Bounds on the spin states of a ligand-bridged pair of ions of spin 1 and 3/2, with an extra electron

The cluster has six orbitals and eight electrons, with model parameters in eV:
- ion A: orbitals d₁ and d₂ at ε = −10; U = 8, J = 1
- ligand L: orbital p at ε = 0; no interaction
- ion B: orbitals d₁, d₂ and d₃ at ε = −16; U = 8, J = 1
Each atom has Σ εᵢnᵢ + U Σ nᵢ↑nᵢ↓, plus Kanamori's (U − 5J/2)nᵢnⱼ − 2J Sᵢ·Sⱼ + J(c†ᵢ↑c†ᵢ↓cⱼ↓cⱼ↑ + h.c.) for each pair of its orbitals. The hopping −t Σσ (c†ᵢσ cⱼσ + h.c.) has t = 1.2 for A(d₁)–L(p) and B(d₁)–L(p).

E(S) is this finite model's lowest energy with total spin S, measured from −44 eV, the rounded minimum without hopping. Which spin is lowest, and how much of the Hilbert space does a proof need?

Bounds are rounded outwards (lower ones down, upper ones up, after a tiny safety margin that can shift even round values). Unless stated otherwise, differences and percentages come from the printed numbers, and those marked ≤ are rounded up.

Write n(s) for an atom with n electrons and spin s. The atomic multiplets used below are
- A: 1(1/2) at −10; 2(1) at −15; 2(0) at −13 and −11; 3(1/2) at −11; 4(0) at −2
- L: 0 for any filling
- B: 2(1) at −27; 3(3/2) at −33; 3(1/2) at −30 and −28; 4(1) at −29; 4(0) at −27; 5(1/2) at −20

Sort the states of spin S into classes by the multiplet on each atom. If a state's parts have lengths xₖ, then ⟨H⟩ ≥ Σ fₖxₖ² − 2Σ τₖₗxₖxₗ, where fₖ is class k's atomic energy and τₖₗ, for l < k, is the norm of the hopping between two classes. So this comparison matrix's lowest eigenvalue bounds E(S) from below. H also conserves the parity of the electron count in each of {A(d₁), L(p), B(d₁)}, A(d₂), B(d₂) and B(d₃), so each parity sector can have its own matrix, and E(S) is at least the least of their bounds. Numerically a lowest state lies in (even, odd, odd, even) for S = 0, (even, even, odd, odd) for S = 1 and (odd, odd, odd, odd) for S = 2. There the matrix has 10 classes for S = 0, 10 classes for S = 1 and three classes for S = 2.

class | A L B | f | τ to earlier rows, S = 0 | τ to earlier rows, S = 1 | τ to earlier rows, S = 2 | x² at the bound, S = 2 | true weight
1 | 2(1) 2(0) 4(1) | 0 | – | no such state | – | 0.441 | 0.441
2 | 3(1/2) 2(0) 3(3/2) | 0 | no such state | – | – | 0.440 | 0.440
3 | 2(0) 2(0) 4(1) | 2 | no such state | – | no such state | – | –
4 | 3(1/2) 2(0) 3(1/2) | 3 | – | – | no such state | – | –
5 | 2(0) 2(0) 4(0) | 4 | – | no such state | no such state | – | –
6 | 2(0) 2(0) 4(1) | 4 | no such state | – | no such state | – | –
7 | 3(1/2) 1(1/2) 4(1) | 4 | 1.20 to 1, 1.04 to 4 | 1.20 to 2, 1.20 to 3, 1.20 to 4, 1.20 to 6 | 1.20 to 1, 1.20 to 2 | 0.119 | 0.119
8 | 3(1/2) 2(0) 3(1/2) | 5 | 1.04 to 7 | no such state | no such state | – | –
9 | 3(1/2) 1(1/2) 4(0) | 6 | 0.600 to 4, 1.20 to 5, 0.600 to 8 | 1.20 to 4 | no such state | – | –
10 | 2(1) 1(1/2) 5(1/2) | 9 | 1.20 to 1 | no such state | no such state | – | –
11 | 4(0) 1(1/2) 3(3/2) | 9 | no such state | 1.20 to 2 | no such state | – | –
12 | 2(0) 1(1/2) 5(1/2) | 11 | 1.20 to 5 | no such state | no such state | – | –
13 | 4(0) 1(1/2) 3(1/2) | 12 | no such state | 1.20 to 4 | no such state | – | –
14 | 3(1/2) 0(0) 5(1/2) | 13 | 1.47 to 7, 0.849 to 9, 1.47 to 10, 0.849 to 12 | no such state | no such state | – | –
15 | 4(0) 0(0) 4(1) | 13 | no such state | 1.70 to 7, 1.39 to 11, 0.980 to 13 | no such state | – | –
16 | 1(1/2) 2(0) 5(1/2) | 14 | 1.47 to 10, 0.849 to 12 | no such state | no such state | – | –
17 | 4(0) 2(0) 2(1) | 15 | no such state | 1.39 to 11, 0.980 to 13 | no such state | – | –

With their entries unrounded, the matrices' lowest eigenvalues are at least −0.5432, −0.6340 and −0.6230. Next, keep all states below a cut in f. Alone they give an upper bound. Keeping their coupling to the rest, whose own block is replaced by floors from its comparison matrix, gives a lower bound. For S = 2 the cuts keep 5, 5, 11, 15 and 15 of 15 states. The last row is a verified diagonalization, and the others took 0.4 s in all.

method | E(0) | E(1) | E(2)
classes by charge alone | ≥ −1.066 | ≥ −1.413 | ≥ −0.754
classes by multiplet | ≥ −0.562 | ≥ −1.071 | ≥ −0.754
classes by multiplet and parity | ≥ −0.544 | ≥ −0.754 | ≥ −0.623
cut at 1 eV | [−0.544, 0.001] | [−0.754, 0.001] | [−0.623, 0.001]
cut at 3 eV | [−0.544, 0.001] | [−0.754, 0.001] | [−0.623, 0.001]
cut at 6 eV | [−0.544, −0.373] | [−0.555, −0.526] | [−0.623, −0.622]
cut at 10 eV | [−0.544, −0.511] | [−0.554, −0.526] | [−0.623, −0.622]
cut at 16 eV | [−0.544, −0.543] | [−0.553, −0.552] | [−0.623, −0.622]
all states | [−0.5432, −0.5431] | [−0.5525, −0.5524] | [−0.6230, −0.6229]

For S = 2 the multiplet bound in the sector shown is tight to 10⁻⁶ eV before rounding. The ground state is a quintet, and the triplet is 70.4 to 70.6 meV higher. Given its upper bound, the rows down to the cut at 6 eV already exclude the other spins shown. Comparing the bounds by multiplet and parity with each other would wrongly favour S = 1. Successive intervals from S = 0 are in the ratio 1 : 7.58, where a Heisenberg coupling gives 1 : 2 and pure double exchange gives equal ones.

With every hopping scaled, the bound by multiplet and parity and a numerical eigenvector give these brackets.

factor | E(0) | E(1) | E(2) | width/|E(2)|
0.25 | [−0.03262, −0.03261] | [−0.046, −0.035] | [−0.04451, −0.04450] | ≤0.03%
0.5 | [−0.13176, −0.13175] | [−0.185, −0.139] | [−0.17256, −0.17255] | ≤0.01%
1.5 | [−1.25064, −1.25063] | [−1.635, −1.291] | [−1.23729, −1.23728] | ≤0.01%
2 | [−2.22133, −2.22132] | [−2.858, −2.309] | [−1.93955, −1.93954] | ≤0.01%